Magnetization steps of spins 1/2 and 3/2 on a centred wheel with 7 spokes

Sites 1…7 have spin s = 3/2; site 8 has spin s = 1/2. H = Σ J Sᵢ·Sⱼ over 14 bonds:
J = 3 on 1–8, 2–8, 3–8, 4–8, 5–8, 6–8, 7–8
J = 1 on 1–2, 1–7, 2–3, 3–4, 4–5, 5–6, 6–7
Bound the lowest energy E(S) of each total spin. With M the total Sᶻ, which M are provably the ground state's in H − hM?

Bounds on E(S) are rounded outwards (lower ones down, upper ones up). Gaps, steps and percentages come from the printed numbers.

The polarized state has E(11) = 14×2.25 = 31.5. A magnon Σ uᵢS⁻ᵢ lowers this by ε if εuᵢ = Σⱼ J sⱼ(uᵢ − uⱼ). Here Σⱼ J sⱼ is 4.5 on {1…7} and 31.5 on {8}, which leads to ε(ε − 33)(ε³ − 15ε² + (279/4)ε − 783/8)² = 0. The largest ε is 33. With each spin split into 2s spins 1/2, magnons are bosons whose hard cores and SᶻSᶻ repulsion (J > 0) only raise the energy, so E(11 − k) ≥ 31.5 − 33k, and ε is the saturation field. A mode with this ε has u = 1 on {1…7} and −21 on {8}.

For S = 4, split H − 3M into solvable pieces, whose minima add up to a lower bound. S(A) sums the spins on the sites A, and a ⊗ b → c gives the sizes of two spins and of their sum. M′ is a piece's own M:
  S₈·S(1…7) is least at 1/2 ⊗ 21/2 → 10: −5.75
  0.5 S(1,2,8)² − 1.5M′ is least at spin 1/2: 0.5×0.75 − 1.5×(1/2) = −0.375; likewise S(1,7,8)², S(2,3,8)², S(3,4,8)², S(4,5,8)², S(5,6,8)² and S(6,7,8)²
Bonds in several pieces get their full J: 3×1 = 3 on 1–8 (and bonds equivalent by symmetry). The pieces' fields total 2×1.5 = 3 on 1…7; 7×1.5 = 10.5 on 8. The field in excess on single spins costs at most 7.5×(1/2) = 3.75. Subtract the squares' s(s+1) terms, 28.875. The sum is −5.75 − 7×0.375 − 3.75 − 28.875 = −41, so at M = S, E(S) ≥ −41 + 3S.

A moment bound minimizes ⟨H⟩ requiring only ⟨O†O⟩ ≥ 0 for spin polynomials O of a given degree (at degree 3, scalars and vectors on connected sites), and that S² acts as S(S+1) in the moments used. From degree 2 it also uses two facts about a sector's lowest state: ⟨[H, Sᵢ·Sⱼ×Sₖ]⟩ = 0, and ⟨[O, [H, O]]⟩ ≥ 0 for O = Σ c Sᵢ·Sⱼ. At S = 4 the sizes are 4 (<0.1 s), 40 (<0.1 s) and 167 (0.2 s) moments. Certified bounds on E(S), with the pieces retuned for each S:
S | multiplets | magnons ≥ | pieces ≥ | degree 1 ≥ | degree 2 ≥ | degree 3 ≥ | trial ≤
10 | 7 | −1.500 | −1.841 | −18.140 | −1.501 | −1.501 | −1.500
9 | 27 | −34.500 | −7.987 | −21.441 | −6.032 | −5.816 | −5.702
8 | 77 | −67.500 | −13.663 | −24.199 | −10.010 | −9.782 | −9.494
7 | 175 | −100.500 | −19.000 | −26.412 | −13.432 | −13.135 | −12.767
6 | 329 | −133.500 | −23.000 | −28.081 | −16.293 | −15.941 | −15.524
5 | 525 | −166.500 | −26.000 | −29.204 | −18.590 | −18.196 | −17.754
4 | 715 | −199.500 | −29.000 | −29.781 | −20.315 | −19.897 | −19.453
3 | 826 | −232.500 | −32.000 | −29.809 | −21.457 | −21.038 | −20.647
2 | 790 | −265.500 | −32.000 | −29.280 | −22.015 | −21.609 | −21.249
1 | 574 | −298.500 | −32.000 | −28.163 | −21.916 | −21.605 | −21.349
0 | 210 | −331.500 | −32.000 | −25.697 | −21.196 | −20.981 | −20.935

Relative to the spectrum's width, about 31.5 + 21.349 = 52.849, the worst gaps to the trial energies are 588% for magnons (at S = 0), 21% for pieces (at S = 3), 31% for degree 1 (at S = 10), 1.6% for degree 2 (at S = 4) and 0.84% for degree 3 (at S = 4).

M = S is lowest wherever its trial energy − hS is below the lower bound − hS′ of every other spin S′. That proves these steps below saturation:
  M = 8 between h = −9.494 + 13.135 = 3.641 and −5.816 + 9.494 = 3.678
  M = 9 between h = −5.702 + 9.782 = 4.08 and −1.5 + 5.702 = 4.202
  M = 10 between h = −1.5 + 5.816 = 4.316 and 31.5 + 1.5 = 33
The widest of these, at 10/11 of the full M, spans 87% of the saturation field. With the upper and lower bounds swapped, the same test shows that S = 0 is never lowest at any h ≥ 0. The table leaves M = 1, 2, 3, 4, 5, 6 and 7 undecided.